Lehmann's bounds on two ³Eu levels of He₄⁶⁺ (square, R = 2 bohr)

Two electrons move in the continuum around fixed nuclei: He(1), He(2), He(3) and He(4) go round a square of side R, where R = 2. In atomic units Ĥ = h₁ + h₂ + 1/r₁₂, with h = −∇²/2 − 2/r_He(1) − 2/r_He(2) − 2/r_He(3) − 2/r_He(4). Energies omit the nuclear repulsion, 4·4/2 + 2·4/2.8284 ≈ 10.828. The point group is D4h, with He(1) at (1.41, 0, 0), He(2) at (0, 1.41, 0), He(3) at (−1.41, 0, 0) and He(4) at (0, −1.41, 0). In the sector ³Eu (transforming like x), the levels are E₀ ≤ E₁ ≤ …, with each multiplet counted once. Enclose the lowest few together.

Energy bounds are rounded outwards (lower ones and ρ down, upper ones up), and certified gaps are rounded up. The height above E₀ and its percentage come from the printed bounds.

The states of h below −1.36 are counted by the eigenvalues above 1 of its Birman–Schwinger kernel. Expanding that in 2024 Sturmians, with a bound on the rest, shows that eigenvalue number 33 is at most 0.976, so there are only 32: 6×a₁g + 6×eu + 2×b₁g + 3×a₂u + 2×b₂g + 2×eg + b₂u + b₁u + a₂g. Gaussian orbitals |i⟩ approximate those, and eg + 2×eu + a₁g more allow for correlation. Bounds on their residuals prove h ≥ Σ eᵢ|i⟩⟨i| − 1.36(1 − P), where P projects on all 39. These are the main ones used below, with their radius about the centre of charge and their e:

orbital | √⟨r²⟩ | e
1a₁g | 1.38 | −5.160
1eu | 1.54 | −4.686
1b₁g | 1.63 | −4.287
2a₁g | 1.7 | −3.071
1b₂g | 2.0 | −2.862
3a₁g | 2.4 | −2.494
2eu | 2.3 | −2.395
3eu | 2.6 | −2.267

Without repulsion a configuration has its bare energy, the sum of its e. A state with an electron outside P is only known to lie above −5.160 − 1.36 = −6.520, a ceiling on every bound from these orbitals. Bazley's projection restores part of the repulsion: by Cauchy–Schwarz, 1/r₁₂ is at least the operator that is (Q r₁₂ Q)⁻¹ on a set Q of configurations and 0 elsewhere, so that replacement lowers every level.

Alone in Q, a configuration is lifted by 1/⟨r₁₂⟩, which is less than its true ⟨1/r₁₂⟩, while the others stay at their bare energies. The lowest few are:

sector | configuration | bare | ⟨r₁₂⟩ | bare + 1/⟨r₁₂⟩ | ⟨1/r₁₂⟩
³Eu | 1a₁g 1eu | −5.160 − 4.686 = −9.846 | 2.326 | −9.42 | 0.475
³Eu | 1eu 1b₁g | −4.686 − 4.287 = −8.973 | 2.486 | −8.57 | 0.447
³Eu | 1eu 2a₁g | −4.686 − 3.071 = −7.757 | 2.190 | −7.30 | 0.559
³Eu | 1a₁g 2eu | −5.160 − 2.395 = −7.555 | 2.477 | −7.15 | 0.483
³Eu | 1eu 1b₂g | −4.686 − 2.862 = −7.548 | 2.421 | −7.13 | 0.499
³Eu | 1a₁g 3eu | −5.160 − 2.267 = −7.427 | 2.728 | −7.06 | 0.448
³Eu | 1eu 3a₁g | −4.686 − 2.494 = −7.180 | 2.689 | −6.81 | 0.427

That projection supplies a ρ ≤ Eₙ. Take the lowest n Ritz functions ψ of K correlated Gaussians, with upper bounds λ and residuals r = (Ĥ − λ)ψ. If their matrix of (Ĥ − x)(Ĥ − ρ) has k negative eigenvalues, then at least k levels lie between x and ρ, so Eₙ₋ₖ > x. That is Lehmann's bound. Even with half its kinetic energy, h is certified to stay above −8.4. So with T the electrons' kinetic energy and any s > 0, Ĥ + c ≥ (T + s)/2 for c = 16.8 + s/2. Dividing the product by Ĥ + c gives a weighted bound, in which (ρ + c)μ takes the place of ‖r‖² when x is near λ, for a certified μ ≥ 2⟨r|(T + s)⁻¹|r⟩. For comparison, "one by one" estimates the gap from applying that to single functions from the top down, each taking as its ρ the better of the result for the level above and Bazley's bound on it.

³Eu has 7·8 (a₁g⊗eu) + 8·2 (eu⊗b₁g) + 8·2 (eu⊗b₂g) + 8·1 (eu⊗a₂g) + 3·3 (a₂u⊗eg) + 3·1 (eg⊗b₂u) + 3·1 (eg⊗b₁u) = 111 configurations. With Q made from the lowest orbitals:

orbitals | size of Q | E₀ ≥ | E₁ ≥ | E₂ ≥
3 | 1 | −9.417 | −8.973 | −7.757
4 | 2 | −9.412 | −8.559 | −7.757
7 | 4 | −9.399 | −8.556 | −7.555
12 | 11 | −9.397 | −8.553 | −7.427
17 | 21 | −9.394 | −8.542 | −7.268
32 | 76 | −9.391 | −8.539 | −7.253
36 | 92 | −9.389 | −8.537 | −7.246
39 | 111 | −9.389 | −8.537 | −7.246

Take n = 2, ρ = −7.246, s = 5 and c = 19.3. In brackets is each Ritz value's gap to its weighted lower bound, with both rounded outwards:

K | λ₀ | λ₁ | seconds
8 | −9.345 (0.318) | −8.475 (0.693) | 0.2
16 | −9.373 (0.078) | −8.512 (0.190) | 0.5
32 | −9.3802 (0.0147) | −8.522 (0.039) | 1.3
64 | −9.3813 (0.0022) | −8.5242 (0.0055) | 4.6
128 | −9.38149 (0.00028) | −8.52445 (0.00066) | 17
256 | −9.381511 (0.000032) | −8.524480 (0.000089) | 70

At K = 256, the certified gaps compare with the estimates from the matrix's diagonal alone:

level | ‖r‖²/(ρ − λ) | unweighted gap | μ(ρ + c)/(ρ − λ) | weighted gap | one by one
E₀ | 0.128/2.135511 ≈ 0.060 | 0.060 | 5.42×10⁻⁶·12.054/2.135511 ≈ 3.1×10⁻⁵ | 0.000032 | 6.8×10⁻⁵
E₁ | 0.185/1.278480 ≈ 0.14 | 0.15 | 9.31×10⁻⁶·12.054/1.278480 ≈ 8.8×10⁻⁵ | 0.000089 | 8.8×10⁻⁵

level | leading configurations (uncertified) | best enclosure | height above E₀
E₀ | 1a₁g 1eu 99% | [−9.381543, −9.381511] | —
E₁ | 1eu 1b₁g 99% | [−8.524569, −8.524480] | [0.856942, 0.857063] (±0.0071%)